SiH₃ torsion in cyclopropylsilane: the A–E splitting

The SiH₃ group of cyclopropylsilane (SMILES [SiH3]C1CC1) turns about its Si–C bond. In cm⁻¹, on 2π-periodic functions,

H = −3.35 d²/dφ² + V, V = 659(1 − cos 3φ)/2 + 2(1 − cos 6φ)/2.

V was fitted to MP2/def2-TZVP energies along a relaxed scan, and F = 3.35 comes from the reduced moment of inertia; the rounded numbers define H.

H mixes the waves exp(imφ) only within a class of m modulo 3. Let E_A and E_E be the lowest levels for m ≡ 0 and m ≡ 1, and bound δ = E_E − E_A. All claims are about this model, not about experiment.

Bounds, including derived ones, are rounded outwards (lower ones down, upper ones up). Widths, ratios and the difference of two Ritz values come from the printed numbers.

With c = cos 3φ, V = 331.5 − 329.5c − 2c² ≥ 0. The positive function exp(bc) has local energy Hψ/ψ = V + 30.15(bc − b²(1 − c²)). At b = 2.22 that is 182.9087 − 262.567c + 146.5913c², least at c = 0.896, so by Barta's inequality both levels are at least 65.33.

In plane waves the diagonal is 3.35m² + 330.5, and m is coupled to m ± 3 by −164.75 and to m ± 6 by −0.5. For E_E keep the 5 waves m = −5, −2, 1, 4, 7, whose diagonal entries are 414.25, 343.9, 333.85, 384.1, 494.65. The lowest eigenvector of this block is about (0.273, 0.558, 0.633, 0.430, 0.170), and gives E_E ≤ 76.2.

Since V ≥ 0 and E_E ≤ 76.2, on the omitted waves H − E_E is at least the diagonal matrix 3.35m² − 76.2, which is 138.2 at m = −8, 258.8 at m = 10, 329.15 at m = −11 and 489.95 at m = 13, and larger beyond. Eliminating them (a Schur complement) therefore takes at most Σₘ H_am H_mb/(3.35m² − 76.2) from the block, as a matrix in a and b. The corners lose 164.75²/138.2 + 0.5²/329.15 = 196.40 at m = −5 and 164.75²/258.8 + 0.5²/489.95 = 104.88 at m = 7; the off-diagonal entries beside them lose 0.596 and 0.318, and the diagonal loses 0.00181 at m = −2 and 0.000966 at m = 4. With 42.3 subtracted from its diagonal, the lowered block has the positive pivots 175.5, 145.9, 104.4, 80.02, 3.7. So E_E ≥ 42.3.

Keeping more waves of least |m| in each class gives (fewer than 3 do not bound δ, and are left out):

waves | E_A | E_E | δ | width/final δ | time
3 | [−2780, 112] | ≤ 114.5 | no bound | – | 6 ms
5 | [55.7, 75.0] | [42.3, 76.2] | [−33, 21] | 5300000 | 20 ms
7 | [68.48, 69.40] | [68.1, 69.7] | [−1.3, 1.3] | 250000 | 30 ms
9 | [68.891, 68.922] | [68.882, 68.936] | [−0.040, 0.045] | 8300 | 50 ms
11 | [68.90142, 68.90200] | [68.9012, 68.9025] | [−0.0008, 0.0011] | 190 | 70 ms
13 | [68.9015638, 68.9015706] | [68.901572, 68.901589] | [0.1×10⁻⁵, 2.6×10⁻⁵] | 2.4 | 90 ms
15 | [68.901565083, 68.901565132] | [68.90157530, 68.90157545] | [1.016×10⁻⁵, 1.037×10⁻⁵] | 0.021 | 100 ms
17 | [68.90156509025, 68.90156509050] | [68.90157532916, 68.90157532992] | [1.02386×10⁻⁵, 1.02397×10⁻⁵] | 0.00011 | 200 ms

With 3 waves the omitted floor, 83.75 at |m| = 5, is not above the rounded upper bound 114.5, so E_E has no Schur bound. Barta's bound misses E_A by 3.6, or 350000 times δ, and the Schur bound overtakes it with 7 waves. The two levels' brackets separate with 13 waves. The difference of two Ritz values is no bound: with 11 waves it is 0.00050. For cyclopropylsilane the splitting is 306.94 to 306.98 kHz, 3.06×10⁻⁶ of the free rotor's value 3.35 cm⁻¹.

Changing one thing at a time:

change | waves | E_A | δ | lower end/1.02386×10⁻⁵
SiD₃ (F = 1.92) | 23 | [52.538, 52.539] | [2.207×10⁻⁸, 2.208×10⁻⁸] | 0.00216
SiT₃ (F = 1.45) | 25 | [45.789, 45.790] | [4.961×10⁻¹⁰, 4.962×10⁻¹⁰] | 4.85×10⁻⁵
cos 6φ term dropped | 17 | [68.539, 68.540] | [1.04942×10⁻⁵, 1.04951×10⁻⁵] | 1.02
coefficient 659 lowered to 560 | 17 | [63.412, 63.413] | [3.887×10⁻⁵, 3.888×10⁻⁵] | 3.80
coefficient 659 raised to 760 | 19 | [74.093, 74.094] | [2.874×10⁻⁶, 2.875×10⁻⁶] | 0.281

Without the term in cos 6φ H is Mathieu's operator with q = 659/30.15 ≈ 21.8574. The deep-well formula 180.9·√(2/π)·q^(3/4)·exp(−4√q) gives 1.103×10⁻⁵, which is 1.05 times the certified 1.04942×10⁻⁵.

Gaps and ratios use the printed bounds unless stated. Intermediate decimals and uncertified values are each rounded from full precision. The final splitting is the row with 17 waves.